Covering a molecule with small reduced density matrices: one C–C π bond and one C–H σ bond of the molecule C=C(CC)CN

The molecule C₅H₁₁N (SMILES C=C(CC)CN, with its heavy atoms numbered from the left). Bond lengths in Å: C1–C2 1.32; C1–H8 1.08. We keep 4 electrons in 6 localized RHF/6-31G orbitals, and freeze the other 44. Filled in the mean field: 1 = σ(C1–H8), 2 = π(C1–C2). Empty: 3 = π*(C1–C2), 4 = σ*(C1–H8), 5 = outer p(C1), 6 = outer σ(C1–H8). Outer orbitals lie beyond the valence shells.

H = Σ h_pq E_pq + ½ Σ (pq|rs)(E_pq E_rs − δ_qr E_ps), where E_pq = a_p†a_q + b_p†b_q, and a and b annihilate up and down electrons. Our bounds are for this finite model, defined by these rounded integrals, with h_pq = h_qp, (pq|rs) = (qp|rs) = (rs|pq) and all others zero. Repulsion integrals under 12 were replaced by their mean field. All energies are in millihartree.
h11 = −2094, h22 = −1560, h33 = −1249, h44 = −1189, h55 = −744, h66 = −655, h12 = −1, h14 = −139, h16 = 207, h23 = −196, h25 = 196, h34 = 1, h35 = 109, h36 = 4, h45 = −2, h46 = 121
(11|11) = 689, (11|22) = 376, (11|33) = 385, (11|44) = 644, (11|55) = 408, (11|66) = 522, (22|22) = 449, (22|33) = 463, (22|44) = 375, (22|55) = 396, (22|66) = 313, (33|33) = 506, (33|44) = 386, (33|55) = 403, (33|66) = 313, (44|44) = 650, (44|55) = 411, (44|66) = 500, (55|55) = 426, (55|66) = 336, (66|66) = 456
(12|12) = 20, (13|13) = 23, (14|14) = 159, (15|15) = 12, (16|16) = 89, (23|23) = 138, (24|24) = 13, (25|25) = 58, (26|26) = 12, (34|34) = 17, (35|35) = 68, (45|45) = 15, (46|46) = 62, (56|56) = 29
(11|16) = −150, (11|23) = 108, (11|25) = −63, (11|35) = −77, (11|46) = 48, (22|14) = 76, (22|16) = −29, (22|25) = −70, (22|35) = −39, (33|14) = 84, (33|16) = −36, (33|23) = −21, (33|25) = −92, (33|35) = −36, (44|16) = −142, (44|23) = 106, (44|25) = −73, (44|35) = −86, (44|46) = 49, (55|14) = 82, (55|16) = −38, (55|23) = 81, (55|25) = −65, (55|35) = −74, (66|14) = −47, (66|16) = −92, (66|23) = 63, (66|25) = −22, (66|35) = −32, (66|46) = 55
(12|13) = 21, (12|24) = 14, (12|34) = 15, (12|45) = −14, (12|56) = 17, (13|24) = 15, (13|34) = 17, (13|45) = −16, (13|56) = 18, (14|16) = 15, (14|23) = 35, (14|25) = −44, (14|35) = −47, (14|46) = −70, (16|23) = −24, (16|25) = 23, (16|35) = 26, (16|46) = −39, (23|25) = −14, (23|35) = −72, (24|34) = 14, (25|35) = 41, (26|56) = 16, (34|45) = −14, (35|46) = 14

We want to raise a lower bound on the energy E of the lowest singlet by treating small clusters of orbitals exactly. Which clusters should they be, and how much does it matter that they agree where they overlap? The variational 2-RDM (two-electron reduced density matrix) lower bound, or bootstrap, is a semidefinite program. Its unknowns are the one- and two-body moments (expectation values), and it minimizes ⟨H⟩ under conditions that the true state meets. The moments that it finds, the minimizer, need not be those of any state. They can be taken real, and averaged over spin rotations. We start with the sum rules ⟨N⟩ = 4, ⟨E_pq N⟩ = 4⟨E_pq⟩ and ⟨S²⟩ = 0, and with ⟨O†O⟩ ≥ 0 for every O that removes two electrons (the P condition), adds two (Q) or moves one (G). At each step we try several further conditions, and keep the cheapest that gains at least three quarters as much as the best.

For orbital 1, say, α1 = a1†a1, β1 = b1†b1, α1′ = 1 − α1, n1 = E11, m1 = 2 − n1, S1 is its spin, and s1 and d1 project on single and double occupation. A configuration lists the number of electrons in each orbital. The upper bound comes from a trial state, here the lowest singlet eigenvector, at −4758.349. Its main configurations, with their weights rounded down, are 220000 95.2%, 202000 3.3%, 020200 0.68%, 111100 0.18%, 110110 0.17%, 020002 0.10%. Numbers are computed in floating point unless they are called proved. Proved bounds are rounded outwards. Unproved energies and gains can be off by 1 in their last digit, as we round them so that they add up. Working uses the printed numbers, an expectation value given without working uses the unrounded moments, and a 0 may be a small number rounded.

Step 1. P, Q and G give −4760.471, which leaves a gap of 2.122. We show a few of the moments, rounded, in units of 10⁻⁴. We mostly pick ones that differ a lot from the trial state's, or that a test below depends on.
moment | meaning | trial state | minimizer
d6 | outer σ(C1–H8) doubly occupied | 12 | 17
m1m2 | holes in σ(C1–H8) times holes in π(C1–C2) | 63 | 151
m1n3 | holes in σ(C1–H8) times electrons in π*(C1–C2) | 43 | 112
S1·S6 | spin correlation of σ(C1–H8) and outer σ(C1–H8) | −8 | −9
S3·S6 | spin correlation of π*(C1–C2) and outer σ(C1–H8) | −1 | −2
E32² | a pair from π(C1–C2) to π*(C1–C2) | −3587 | −3640
E41² | a pair from σ(C1–H8) to σ*(C1–H8) | −1678 | −1788
Against the trial state, the minimizer changes the terms of H that move no electrons by +2.70. Among the others, it saves most on moving a pair from σ(C1–H8) to σ*(C1–H8) (−1.76), then a pair from π(C1–C2) to π*(C1–C2) (−0.74), then a pair from σ(C1–H8) to outer σ(C1–H8) (−0.68).
With K = n3 + n4 + n5 + n6 electrons excited, ⟨K(K − 1)⟩/⟨K⟩ would be 1 for double excitations alone. It is 1.03 in the trial state and 1.22 in the minimizer, whose excitations come in larger bunches.

Erdahl's T1 condition is ⟨O†O + OO†⟩ ≥ 0 for any sum O of products of three annihilators. The three-body terms cancel. T2 is like T1, but for products of a creator followed by two annihilators. The negative eigenvalues of the whole T1 matrix, over spin orbitals, add up to −185 in those units, with most weight on products of the orbitals 123 (17%), 134 (13%), 223 (11%) and 234 (9%). Those of T2 add up to −1733, led by 3†23 (5%), 2†14 (4%), 3†13 (4%) and 4†23 (4%).

To find the numbered tests, we scan thousands of simple inequalities at the minimizer, and pick a few that it breaks, favouring short ones with a large estimated gain.

(1) W = 3 S1·S6 + S3·S6 vanishes unless outer σ(C1–H8) has an unpaired electron. If only orbital 1 has one too, W ≥ −9/4, and if only 3 has, W ≥ −¾. If both have, W is 1 in the quartet and −1 ± ½√7 in the doublets. So, rounding down, W ≥ −(19/8) s6.
⟨(19/8) s6 + 3 S1·S6 + S3·S6⟩ = (19/8)(7) + 3(−9) + (−2) ≈ −12.4, which is impossible. The trial state gives 1.3.

(2) The spin of σ(C1–H8) can couple to outer σ(C1–H8) only while that holds one electron, and S1·S6 is −¾ in a singlet and ¼ in a triplet. So S1·S6 ≥ −¾ s6.
⟨¾ s6 + S1·S6⟩ = ¾(7) + (−9) = −3.75, which is impossible. The trial state gives 0.3.

We can ask that a few orbitals have a positive reduced density matrix, with only the electron numbers and spins that the other orbitals can complete. Its higher moments are new unknowns, shared with any other condition on those orbitals.
A condition's cost is its number of Lagrange multipliers: one for an equation or inequality, and r(r + 1)/2 for each spin block with r rows, which makes 2034 for P, Q and G. Its least eigenvalue is that of its matrix at the current minimizer, in the moments' units, with a row for each distinct product of operators. Its gain is the rise in the bound when we add it and solve again. A density matrix has a row for each allowed state. Higher moments are chosen to make the least eigenvalue as large as possible, even where kept conditions share them.
We rank the small sets of orbitals by an estimate of their gain, and try the leading ones and a few others. Once we have kept two sets of four orbitals, we rank only sets of three, and try a set of four only if a test points to it or it was a runner-up in the last step.
condition | cost | least eigenvalue | gain
density matrix of {1,6} | 15 | −0.59 | 0.107
density matrix of {1,2,6} | 91 | −0.63 | 0.164
density matrix of {1,3,6} | 91 | −1.2 | 0.238
density matrix of {1,4,6} | 91 | −0.52 | 0.211
density matrix of {3,5,6} | 91 | 0.02 | 0.000
density matrix of {1,2,3,4} | 507 | −1.5 | 1.289
density matrix of {1,3,4,6} | 507 | −0.62 | 0.684
We keep the density matrix of {1,2,3,4}, and the gap falls to 0.833.

T2′ extends T2 by letting each of its two squares add its own single annihilators, on any of the same orbitals, to O. Braces limit O to some orbitals. Doublet or quartet limits O to that spin. An independent density matrix keeps its higher moments to itself, which matters only if it has two or more orbitals in common with another.
How much of that density matrix was needed? Each of these follows from it, and is tried in its place.
condition | cost | least eigenvalue | gain | part of its gain
T1 on {1,2,3,4} | 220 | −13 | 0.327 | 25%
quartet T2 on {1,2,3,4} | 300 | −20 | 0.747 | 58%
density matrices of {1,2,3}, {1,2,4}, {1,3,4} and {2,3,4} | 364 | −1.6 | 0.359 | 28%
independent density matrices of {1,2,3}, {1,2,4}, {1,3,4} and {2,3,4} | 364 | – | 0.300 | 23%
T2′ on {1,2,3,4} | 2928 | −39 | 0.822 | 64%
T1 on {1,2,3,4} plus T2′ on {1,2,3,4} | 3148 | – | 0.822 | 64%

Step 2. The unit is now 10⁻⁵.
moment | meaning | trial state | minimizer
d5 | outer p(C1) doubly occupied | 57 | 85
d6 | outer σ(C1–H8) doubly occupied | 118 | 152
m1m2 | holes in σ(C1–H8) times holes in π(C1–C2) | 630 | 776
m2n6 | holes in π(C1–C2) times electrons in outer σ(C1–H8) | 150 | 276
E52² | a pair from π(C1–C2) to outer p(C1) | −4602 | −5341

(3) W = 2 S1·S6 − S2·S6 vanishes unless outer σ(C1–H8) has an unpaired electron. If only orbital 1 has one too, W ≥ −3/2, and if only 2 has, W ≥ −¼. If both have, W is ¼ in the quartet and −¼ ± ½√7 in the doublets. So, rounding down, W ≥ −(13/8) s6.
⟨(13/8) s6 + 2 S1·S6 − S2·S6⟩ = (13/8)(79) + 2(−88) − 19 ≈ −67, which is impossible. The trial state gives 11.4.

(4) X = β2′ + α5 − β5 takes integer values, so X(X − 1) ≥ 0.
⟨½X(X − 1)⟩ = ⟨β5 + β2′α5 − β2′β5 − α5β5⟩ = −5, which is impossible. The trial state gives 9.

condition | cost | least eigenvalue | gain if independent | gain
density matrix of {2,5} | 15 | −1.3 | – | 0.008
density matrix of {1,2,6} | 91 | −3.2 | 0.103 | 0.103
density matrix of {1,3,6} | 91 | −2.7 | 0.102 | 0.104
density matrix of {1,4,6} | 91 | −2.5 | 0.125 | 0.134
density matrix of {2,3,5} | 91 | −1.4 | 0.068 | 0.097
density matrix of {1,2,4,6} | 507 | −2.5 | 0.224 | 0.277
density matrix of {1,3,4,6} | 507 | −2.2 | 0.188 | 0.214
We keep the density matrix of {1,2,4,6}, and the gap falls to 0.556.

Step 3. The unit is now 10⁻⁴.
moment | meaning | trial state | minimizer
m1 | holes in σ(C1–H8) | 217 | 224
m2 | holes in π(C1–C2) | 738 | 750
n3 | electrons in π*(C1–C2) | 698 | 709
E32² | a pair from π(C1–C2) to π*(C1–C2) | −3587 | −3612
E52² | a pair from π(C1–C2) to outer p(C1) | −460 | −512

The negative eigenvalues of T1 add up to −16, led by 114 (17%), 115 (16%), 116 (10%) and 123 (9%). Those of T2 add up to −237, led by 5†15 (4%), 4†15 (4%), 3†23 (4%) and 5†23 (4%).

condition | cost | least eigenvalue | gain if independent | gain
density matrix of {2,3,5} | 91 | −0.12 | 0.060 | 0.072
density matrix of {2,4,5} | 91 | −0.09 | 0.035 | 0.040
density matrix of {2,5,6} | 91 | −0.08 | 0.028 | 0.035
density matrix of {1,3,4,6} | 507 | −0.02 | 0.009 | 0.022
The last addition has cut the gain of the density matrix of {1,3,4,6} from 0.214 to 0.022. We keep the density matrix of {2,3,5}, and the gap falls to 0.484.

Step 4.
moment | meaning | trial state | minimizer
m1 | holes in σ(C1–H8) | 217 | 224
m2 | holes in π(C1–C2) | 738 | 749
n3 | electrons in π*(C1–C2) | 698 | 708
E32² | a pair from π(C1–C2) to π*(C1–C2) | −3587 | −3614
E41² | a pair from σ(C1–H8) to σ*(C1–H8) | −1678 | −1693
Against the trial state, the minimizer changes the terms of H that move no electrons by +1.16. Among the others, it saves most on moving a pair from π(C1–C2) to π*(C1–C2) (−0.37), then a pair from σ(C1–H8) to σ*(C1–H8) (−0.24), then two electrons from σ(C1–H8) and π(C1–C2) to σ*(C1–H8) and outer p(C1) (−0.23).

condition | cost | least eigenvalue | gain if independent | gain
density matrix of {1,2,5} | 91 | −0.04 | 0.012 | 0.046
density matrix of {1,3,5} | 91 | 0.01 | 0.000 | 0.000
density matrix of {1,3,6} | 91 | 0.01 | 0.000 | 0.000
density matrix of {2,4,5} | 91 | −0.03 | 0.009 | 0.016
density matrix of {2,5,6} | 91 | −0.06 | 0.011 | 0.016
We keep the density matrix of {1,2,5}, and the gap falls to 0.438.

In one more step we solve with 6 conditions, but the one that we would keep narrows the gap by under 1%. We stop without it.

These four additions cost 1196. Leaving out each addition in turn would lose 0.834, 0.273, 0.047 and 0.046. For comparison, P, Q and G would leave 1.008 with the density matrices of all triples at a cost of 1820, or 0.772 with all of T1 at a cost of 2695, or 0.024 with all of T2′ at a cost of 30201.

For the conditions that we kept, the Lagrange multipliers write H as a constant plus terms with nonnegative expectation values (a sum-of-squares certificate, too long to print). Rounding them and the trial state, checking in exact arithmetic and rounding the result outwards proves −4758.787 ≤ E ≤ −4758.348.
Evaluating the certificate in the trial state shows where the remaining gap is, rounded so as to add up: 0.069 in P, 0.012 in Q, 0.270 in G, 0.021 in the density matrix of {1,2,3,4}, 0.014 in the density matrix of {1,2,4,6}, 0.019 in the density matrix of {2,3,5} and 0.033 in the density matrix of {1,2,5}.